Raising a lower bound with many small moment matrices: 6 electrons in 4 orbitals of disulfur monoxide

Disulfur monoxide (OS₂, SMILES O=S=S, with its heavy atoms numbered from the left). It lies in the xy plane. Bond lengths in Å: S2–S3 1.91. We keep 6 electrons in 4 localized RHF/6-31G* orbitals, and freeze the other 34. Filled in the mean field: 1 = σ(S2–S3), 2 = πz(S2–S3), 3 = p(S3). Empty: 4 = σ*(S2–S3).

Let a_p and b_p remove an up and a down electron from orbital p, and E_pq = a_p†a_q + b_p†b_q. Then H = Σ h_pq E_pq + ½ Σ (pq|rs) (E_pq E_rs − δ_qr E_ps) is defined by these rounded integrals, with h_pq = h_qp and (pq|rs) = (qp|rs) = (rs|pq). Any others are set to zero. That can drop small repulsion integrals, apart from their mean field, which we add to h. With that and the rounding, this H is only a model of the active space. Energies are in millihartree.
h11 = −3055, h22 = −2336, h33 = −2332, h44 = −2021, h13 = 12, h14 = 136, h34 = 13
(11|11) = 629, (11|22) = 414, (11|33) = 391, (11|44) = 468, (22|22) = 385, (22|33) = 362, (22|44) = 364, (33|33) = 453, (33|44) = 361, (44|44) = 411
(12|12) = 40, (13|13) = 27, (14|14) = 97, (23|23) = 18, (24|24) = 20, (34|34) = 20
(11|13) = −7, (11|14) = 19, (11|34) = −3, (22|14) = −21, (22|34) = −3, (33|14) = −67, (33|34) = −3, (44|13) = −3, (44|34) = −2
(12|24) = −5, (13|14) = −2, (13|34) = −16

E₀ is the lowest energy of this finite-basis H for 6 electrons with total spin 0. ⟨H⟩ is linear in the moments γ_pq = ⟨E_pq⟩ and Γ(pq|rs) = ⟨E_pq E_rs⟩ − δ_qr γ_ps, the spin-free one- and two-electron reduced density matrices (RDMs). As H is real, we can take the state to be real, with γ_pq = γ_qp and Γ(pq|rs) = Γ(rs|pq) = Γ(qp|sr). Minimizing ⟨H⟩ over all values of the moments that meet a chosen set of necessary conditions is a semidefinite program, and gives a lower bound (the variational 2-RDM method, or bootstrap).

Our operators are the excitations E_pq, the triplet excitations M_pq = √6 b_p†a_q, the singlet pairs S_pq = b_q a_p + b_p a_q, the triplet pairs T_pq = √6 a_q a_p, the hole pairs S† and T†, and c_p = √2 a_p and c†. The square roots only clear fractions. Averaging a state over all directions of its spin leaves γ and Γ unchanged, so we always do so, for trial states too. Then γ and Γ determine the averages of our operators' products. Normal ordering gives
⟨E_pq†E_rs⟩ = δ_pr γ_qs + Γ(qp|rs)
⟨M_pq†M_rs⟩ = 3δ_pr γ_qs − Γ(qp|rs) − 2Γ(qs|rp)
⟨S_pq†S_rs⟩ = Γ(pr|qs) + Γ(ps|qr)
⟨T_pq†T_rs⟩ = Γ(pr|qs) − Γ(ps|qr)
For holes, add 2δ_pq w_rs + 2δ_rs w_pq − δ_ps w_rq − δ_rq w_ps to each Γ(pq|rs), where w = δ − γ.

The N-representability conditions that we impose are:
- Sum rules, two for the number of electrons and one for the total spin: R = Σ γ_pp − 6, R_pq = Σ_r Γ(pq|rr) − 5γ_pq and V_pq = Σ_r Γ(pr|rq) + γ_pq are zero.
- Box bounds: 0 ≤ γ_pp ≤ 2, 0 ≤ Γ(pp|qq) ≤ 4, and any other γ is within ±1 and Γ within ±2.
- ⟨A†A⟩ ≥ 0 for each single operator A above.
- The square O†O has ⟨O†O⟩ ≥ 0 for every real combination O of the operators in a chosen basis, so that their moment matrix ⟨A†B⟩ is positive semidefinite. It has a block for each type of operator, and the constant 1 counts as type E. Complete blocks give the P (S, T), Q (S†, T†) and G (E, M) conditions. With only two holes, Q alone would already be exact.

This H is small enough to diagonalize, so we do that first. To make a trial state, we take the main kets of the exact lowest state, and optimize and round their amplitudes. This trial state, which we don't normalize, gives an upper bound. In its kets, pq creates the singlet pair a_p†b_q† + a_q†b_p†, and pp creates a_p†b_p†.
ψ = 200|11 22 33⟩ − 12|22 33 44⟩ − 5|11 22 44⟩ − 5|11 33 44⟩
Its energy is U ≈ −9487.743, and its correlation energy, counted from its first ket, is 6.7. The orbitals hold 1.99, 2.00, 2.00 and 0.01 electrons. By the gap we mean U minus the lower bound, and by a gain or loss a rise or fall of the lower bound. We also solve with complete blocks beforehand, and use that bound and E₀ to judge our progress and decide when to stop.

We start with an empty basis. The bound is then −10597.

Small matrices are cheaper than large ones, so instead of enlarging that basis we now choose small sets of operators of one type, and require each set's own moment matrix to be positive semidefinite. Sets may overlap. A step can start a new set, extend one, or merge two, and its cost is the number of new entries below the diagonal. At each step we look for moves that would rule out the current minimizer, and shortlist them by cheap estimates that use ψ. We try each candidate by solving again, and keep the one that gains most for its cost. Those that we show or work through are picked afterwards: the best of each sort of move, and a random sample of the others. Choices are made before rounding, and ties or very near ties are broken arbitrarily. Gains, losses and computed bounds follow from the rounded gaps, so a very small gain or loss shows as zero. Moments, matrix entries, weights and other diagnostics are each rounded from unrounded values, so they can disagree in the last digits, or show as zero when small. Numbers are computed in floating point unless they are called proved. Proved bounds are rounded outwards, and the windows between them come from the printed numbers, as do percentages. By the minimizer we mean the optimal moments, taken near their analytic centre if they aren't unique.

Steps 1 to 13, showing only what we keep:
step | gap | choice | cost | gain
1 | 1109 | start {M31, M34} | 1 | 322
2 | 787 | start {M14, M41} | 1 | 188
3 | 599 | start {S12†, S24†} | 1 | 124
4 | 475 | start {S11†, S22†} | 1 | 80
5 | 395 | start {M14, M44} | 1 | 76
6 | 319 | start {S14†, S33†} | 1 | 64
7 | 255.1 | start {S11†, S33†} | 1 | 54.0
8 | 201.1 | start {S22†, S44†} | 1 | 39.3
9 | 161.8 | start {M34, M43} | 1 | 38.7
10 | 123.1 | merge {S11†, S22†} and {S11†, S33†} | 1 | 36.0
11 | 87.1 | start {S11†, S13†} | 1 | 23.0
12 | 64.1 | start {S14†, S22†} | 1 | 20.0
13 | 44.1 | start {E13, E14} | 1 | 10.6

The dual solution is a certificate: it writes ⟨H⟩ as the bound plus nonnegative terms, such as weighted squares. A term's slack is its value in ψ, so the slacks add up to the gap and show where the bound, or ψ, falls short. In a tight certificate, an operator's square can therefore have a large weight only if the operator nearly annihilates ψ. A certificate's split into squares isn't unique, so squares that we quote in different places can come from different splits.

Step 14. The gap is 33.5. We try 21 candidates, and show 5.
Terms with most slack, taking at most one from each block: 4.0(2 − Γ(13|14)) has 8; 3.5(2 − Γ(13|44)) has 7; 2.5(2 + Γ(13|22)) has 5.
candidate | a violated O | ⟨O†O⟩ | in ψ | cost | gain
add M14 to {M31, M34} | M14 + M31 | −12 | <0.1 | 2 | 17.3
add M31 to {M14, M44} | M14 + M31 | −12 | <0.1 | 2 | 11.3
start {E14, E31} | E14 − E31 | −4.0 | 0.01 | 1 | 8.0
start {M13, M33} | M13 − M33 | −12 | <0.1 | 1 | 5.0
start {M14, M34} | M14 + M34 | −11 | <0.1 | 1 | 9.3
We start {M14, M34}.

Step 15. The gap is 24.17. We try 19 candidates, and show 6.
The minimizer has Γ(13|14) = 2 (0.00 in ψ; coefficient −4 in ⟨H⟩, counting every term with this moment), γ11 = 1.99, γ33 = 1.99, γ44 = 0.02, Γ(11|11) = 1.99, Γ(33|44) = 0.02 and Γ(34|43) = −0.01. For O = S11† − S34†,
⟨O†O⟩ = [4 − 4γ11 + 2Γ(11|11)] + [2 − γ33 − γ44 + Γ(33|44) + Γ(34|43)] − 4Γ(13|14) = 0.02 + 0.00 − 8.00 = −7.98, against 0.01 in ψ.
candidate | a violated O | ⟨O†O⟩ | in ψ | cost | gain
merge {M31, M34} and {M14, M34} | M14 + M31 | −12 | <0.1 | 1 | 8.02
add S34† to {S11†, S13†} | S11† − S34† | −8.0 | 0.01 | 2 | 11.23
start {E34, E44} | E34 + E44 | −4.0 | 0.02 | 1 | 3.96
start {M14, M31} | M14 + M31 | −12 | <0.1 | 1 | 7.97
start {S34, S44} | S34 + S44 | −8.0 | 0.03 | 1 | 3.98
start {S11†, S34†} | S11† − S34† | −8.0 | 0.01 | 1 | 7.99
We merge {M31, M34} and {M14, M34}.

Step 16. The gap is 16.15. We try 22 candidates, and show 7.
candidate | a violated O | ⟨O†O⟩ | in ψ | cost | gain
merge {M14, M44} and {M14, M31, M34} | M44 − 0.9 M34 − 0.4 M31 | −13 | <0.1 | 2 | 5.00
add M44 to {M34, M43} | M34 − M44 | −12 | <0.1 | 2 | 4.00
start {E12, E32} | E12 − E32 | −4.0 | 0.01 | 1 | 3.32
start {E13, E22} | E13 + 0.4 E22 | −1.0 | 0.65 | 1 | 3.01
start {M34, M44} | M34 − M44 | −12 | <0.1 | 1 | 4.00
start {S13†, S34†} | S13† + S34† | −2.2 | 0 | 1 | 3.24
start {T14†, T34†} | T14† − T34† | −7.0 | 0 | 1 | 3.69
We start {M34, M44}.

Step 17. The gap is 12.15. We try 22 candidates, and show 6.
Terms with most slack: 1.7(2 − Γ(12|23)) has 3.3; 1.7(2 + Γ(13|22)) has 3.3; 1.1(2 + Γ(13|34)) has 2.2.
The minimizer has Γ(14|22) = −2 (0.00 in ψ; coefficient −42 in ⟨H⟩) and Γ(12|24) = 1.82 (0.00 in ψ; coefficient −10 in ⟨H⟩). For A = T12† and B = T24†,
⟨A†A⟩ = 6 − 3γ11 − 3γ22 + Γ(11|22) − Γ(12|21) = 0
⟨A†B⟩ = 3γ14 + Γ(12|24) − Γ(14|22) = 3.28, ⟨B†B⟩ = 6 − 3γ22 − 3γ44 + Γ(22|44) − Γ(24|42) = 0
So O = A − B has ⟨O†O⟩ = −6.6, against 0 in ψ.
candidate | a violated O | ⟨O†O⟩ | in ψ | cost | gain
add M22 to {M14, M31, M34} | M22 + M31 | −4.0 | <0.01 | 3 | 4.95
start {E22, E31} | E31 + 0.4 E22 | −1.0 | 0.64 | 1 | 3.01
start {S13†, S34†} | S13† + S34† | −2.2 | 0 | 1 | 3.24
start {T12†, T23†} | T12† − T23† | −7.0 | 0 | 1 | 3.69
start {T12†, T24†} | T12† − T24† | −6.6 | 0 | 1 | 3.28
start {T14†, T34†} | T14† − T34† | −7.0 | 0 | 1 | 3.69
We start {T12†, T23†}.

Step 18. The gap is 8.46. We try 21 candidates, and show 7.
Slack in each block or other part of the certificate, leaving out any that rounds to zero: box bounds 7.3, M 0.7, S† 0.5.
candidate | a violated O | ⟨O†O⟩ | in ψ | cost | gain
merge {M14, M44} and {M14, M31, M34} | M31 + M44 + 0.01 M34 | −6.0 | <0.01 | 2 | 3.99
add E34 to {E13, E14} | E14 − E34 | −4.0 | 0.01 | 2 | 4.00
add S34† to {S14†, S33†} | S14† − S34† | −4.0 | 0 | 2 | 3.99
start {M11, M31} | M11 − M31 | −5.9 | <0.01 | 1 | 3.96
start {S14, S34} | S14 − S34 | −2.0 | 0.01 | 1 | 3.92
start {S13†, S34†} | S13† + S34† | −2.2 | 0 | 1 | 3.24
start {S14†, S34†} | S14† − S34† | −4.0 | 0 | 1 | 3.99
We start {S14†, S34†}.

Step 19. The gap is 4.47. We try 20 candidates, and show 5.
Terms with most slack: 1.1(2 + Γ(13|34)) has 2.2; 0.55(2 + Γ(14|22)) has 1.1.
candidate | a violated O | ⟨O†O⟩ | in ψ | cost | gain
add M33 to {M14, M44} | M14 − M33 | −6.5 | 0.02 | 2 | 3.25
add T24† to {T12†, T23†} | T12† − T24† | −6.6 | 0 | 2 | 3.28
start {E31, E34} | E31 + E34 | −4.3 | <0.01 | 1 | 3.25
start {S13, S34} | S34 + 0.5 S13 | −0.75 | 0.51 | 1 | 1.12
start {T12†, T24†} | T12† − T24† | −6.6 | 0 | 1 | 3.28
We start {T12†, T24†}.

Step 20. The gap is 1.192. We try 21 candidates, and show 8.
candidate | a violated O | ⟨O†O⟩ | in ψ | cost | gain
merge {S22†, S44†} and {S11†, S22†, S33†} | S11† + S33† + 0.1 S44† | −0.059 | 0.0009 | 2 | 0.638
add E41 to {E13, E14} | E14 − 0.6 E13 + 0.07 E41 | −0.0074 | 0.0028 | 2 | 0.034
add M33 to {M14, M41} | M33 + 0.6 M14 | −0.014 | 0.0077 | 2 | 0.454
add M31 to {M34, M43} | M34 + 0.6 M31 − 0.06 M43 | −0.018 | 0.0087 | 2 | 0.495
add S14† to {S11†, S22†, S33†} | S14† + 0.6 S11† | −0.013 | 0.0052 | 3 | 0.345
add S44† to {S11†, S22†, S33†} | S11† + S33† + 0.1 S44† | −0.059 | 0.0009 | 3 | 0.638
add S34† to {S11†, S13†} | S34† − 0.9 S13† | −0.024 | 0 | 2 | 0.341
start {S11†, S14†} | S14† + 0.6 S11† | −0.013 | 0.0052 | 1 | 0.345
We start {S11†, S14†}.

Step 21. The gap is 0.847. We try 23 candidates, and show 6.
The off-diagonal moments that lower the minimizer's energy most, relative to ψ, are Γ(14|14) = −0.127 (−0.119 in ψ; coefficient 97 in ⟨H⟩), Γ(34|34) = −0.081 (−0.050 in ψ; coefficient 20 in ⟨H⟩) and Γ(12|12) = −0.003 (0.003 in ψ; coefficient 40 in ⟨H⟩).
The minimizer has Γ(13|13) = −0.002 (0.003 in ψ; coefficient 27 in ⟨H⟩) and Γ(34|34) = −0.081 (−0.050 in ψ; coefficient 20 in ⟨H⟩). For A = S11†, B = S33† and C = S44†,
⟨A†A⟩ = 4 − 4γ11 + 2Γ(11|11) = 0.012
⟨A†B⟩ = 2Γ(13|13) = −0.005, ⟨B†B⟩ = 4 − 4γ33 + 2Γ(33|33) = 0.002
⟨A†C⟩ = 2Γ(14|14) = −0.25, ⟨B†C⟩ = 2Γ(34|34) = −0.16, ⟨C†C⟩ = 4 − 4γ44 + 2Γ(44|44) = 3.97
So O = A + B + 0.1C has ⟨O†O⟩ = −0.038, against 0.0009 in ψ.
candidate | a violated O | ⟨O†O⟩ | in ψ | cost | gain
merge {S22†, S44†} and {S11†, S22†, S33†} | S11† + S33† + 0.1 S44† | −0.038 | 0.0009 | 2 | 0.575
add M11 to {M34, M43} | M11 + 0.9 M34 | −0.022 | 0.0030 | 2 | 0.000
add S33† to {S22†, S44†} | S33† + 0.04 S44† | −0.0046 | 0.00090 | 2 | 0.094
add S44† to {S11†, S22†, S33†} | S11† + S33† + 0.1 S44† | −0.038 | 0.0009 | 3 | 0.575
start {S13†, S14†} | S14† − 0.8 S13† | −0.015 | 0 | 1 | 0.000
start {S13†, S34†} | S34† − 0.6 S13† | −0.0027 | 0 | 1 | 0.098
We merge {S22†, S44†} and {S11†, S22†, S33†}.

Step 22. The gap is 0.272. We try 25 candidates, and show 6.
Terms with most slack: the square of M31 + 0.94 M34 + 0.03 M14 with weight 16 has 0.11; the square of S14† + 0.12 S11† with weight 237 has 0.05.
The minimizer has Γ(11|14) = −0.0010 (0.0000 in ψ; coefficient 38 in ⟨H⟩) and Γ(13|43) = 0.0005 (0.0000 in ψ; coefficient −32 in ⟨H⟩). For A = S14†, B = S33† and C = S11†,
⟨A†A⟩ = 2 − γ11 − γ44 + Γ(11|44) + Γ(14|41) = 0.0002
⟨A†B⟩ = 2Γ(13|43) = 0.0009, ⟨B†B⟩ = 4 − 4γ33 + 2Γ(33|33) = 0.0039
⟨A†C⟩ = −2γ14 + 2Γ(11|14) = −0.0018, ⟨B†C⟩ = 2Γ(13|13) = 0.0076, ⟨C†C⟩ = 4 − 4γ11 + 2Γ(11|11) = 0.015
So O = A − 0.9B + 0.5C has ⟨O†O⟩ = −0.0032, against 0.00022 in ψ.
candidate | a violated O | ⟨O†O⟩ | in ψ | cost | gain
merge {S14†, S33†} and {S11†, S14†} | S14† − 0.9 S33† + 0.5 S11† | −0.0032 | 0.00022 | 1 | 0.027
add M11 to {M14, M44} | M11 + M44 − 0.3 M14 | −0.0014 | 0.0019 | 2 | 0.084
add M11 to {M34, M44} | M11 + 0.8 M34 | −0.023 | 0.0024 | 2 | 0.000
add S11† to {S14†, S33†} | S14† − 0.9 S33† + 0.5 S11† | −0.0032 | 0.00022 | 2 | 0.027
add S34† to {S11†, S13†} | S13† − S34† | −0.0078 | 0 | 2 | 0.225
start {S13†, S34†} | S13† − S34† | −0.0078 | 0 | 1 | 0.218
We start {S13†, S34†}.

We stop here, because the gap meets our target of 0.259. We did try 26 more candidates, which would have gained up to 0.028, but we leave them out. We end with 16 sets and 23 entries, for which the bound is −9487.797 and the gap is 0.054:
set | loss if removed
E13, E14 | 10.64
M14, M41 | 0.000
M14, M44 | 0.000
M34, M43 | 0.000
M14, M31, M34 | 9.99
M34, M44 | 4.00
S12†, S24† | 0.049
S14†, S33† | 64.0
S11†, S13† | 28.03
S14†, S22† | 20.00
S14†, S34† | 4.01
S11†, S14† | 0.004
S11†, S22†, S33†, S44† | 210.0
S13†, S34† | 0.218
T12†, T23† | 7.13
T12†, T24† | 0.529
Merging all the sets of each type would take 55 entries and leave a gap of 0.007.

Completing every block, which gives all of P, Q and G, would leave a gap of 0.007. Adding the T1 and T2 conditions as well, ⟨O†O + OO†⟩ ≥ 0 for every cubic O, would leave 0.007.

For a proof in whole numbers, we take the conditions that we chose, and leave out operators or split blocks wherever that loses little. We then search for whole numbers near their sum-of-squares certificate for 400⟨H⟩, by lattice reduction and simulated annealing, having found nothing good enough for 100⟨H⟩. Each Gram matrix Z below is given by its lower triangle. It is positive semidefinite, since in Gaussian elimination every pivot is positive, and so Σ Z_AB ⟨A†B⟩ ≥ 0.

E14: 837
E13: −800 788
Pivots: 837, 23

M31: 612
M34: 246 171
M14: 267 134 127
Pivots: 612, 72, 0.65

M44: 1950
M34: −133 29
Pivots: 1950, 20

S12†: 223073
S24†: −5200 70565
Pivots: 223073, 70444

S14†: 38498
S33†: −3200 288
Pivots: 38498, 22

S13†: 180976
S11†: −1400 15
Pivots: 180976, 4.2

S14†: 11735
S22†: −1000 117
Pivots: 11735, 32

S34†: 26619
S14†: −399 1140
Pivots: 26619, 1134

S14†: 113217
S11†: 3800 134
Pivots: 113217, 6.5

S11†: 157914
S22†: 4000 75493
S33†: 2700 1800 74342
S44†: 9700 2000 2000 680
Pivots: 157914, 75392, 74256, 0.01

S34†: 35866
S13†: −16231 27641
Pivots: 35866, 20296

T23†: 220484
T12†: −533 109936
Pivots: 220484, 109935

T24†: 219286
T12†: −6877 110150
Pivots: 219286, 109934

Single squares, with |O|² = O†O: 142456|S23†|²
Sum rules: 523976 R − 55222 R11 − 1066 R13 − 20154 R14 − 222337 R22 + 4229 R33 − 2400 R34 + 78086 R44 − 135104 V11 + 1066 V13 + 20154 V14 + 148117 V22 − 62889 V33 + 8604 V44
Subtract the averages of all these from 400⟨H⟩. For example, these coefficients of 400⟨H⟩ split as follows:
Γ(12|21): 16000 = 223073 (S†) − 220086 (T†) + 13013 (sum rules)
Γ(13|31): 10800 = 788 (E) − 612 (M) + 208617 (S†) − 197993 (sum rules)
Γ(14|14): 38800 = 38800 (S†)
Γ(23|32): 7200 = 142456 (single squares) − 220484 (T†) + 85228 (sum rules)
Γ(24|24): 8000 = 8000 (S†)
Γ(34|34): 8000 = 8000 (S†)
The remainder is −3794784 − 28γ11 + 4γ13 − 76γ22 + 2Γ(13|14) − 32Γ(22|33) + 2Γ(34|44), which by the box bounds is at least −3795132.
So E₀ ≥ −3795132/400. The computed bound was −9487.797, so this shorter proof gives up 0.033.

With the trial state, we have proved −9487.830 ≤ E₀ ≤ −9487.742, a window of 0.088, or 1.3% of ψ's correlation energy. Our earlier diagonalization gave E₀ ≈ −9487.749, so the lower bound is off by 0.081 and the upper by 0.007.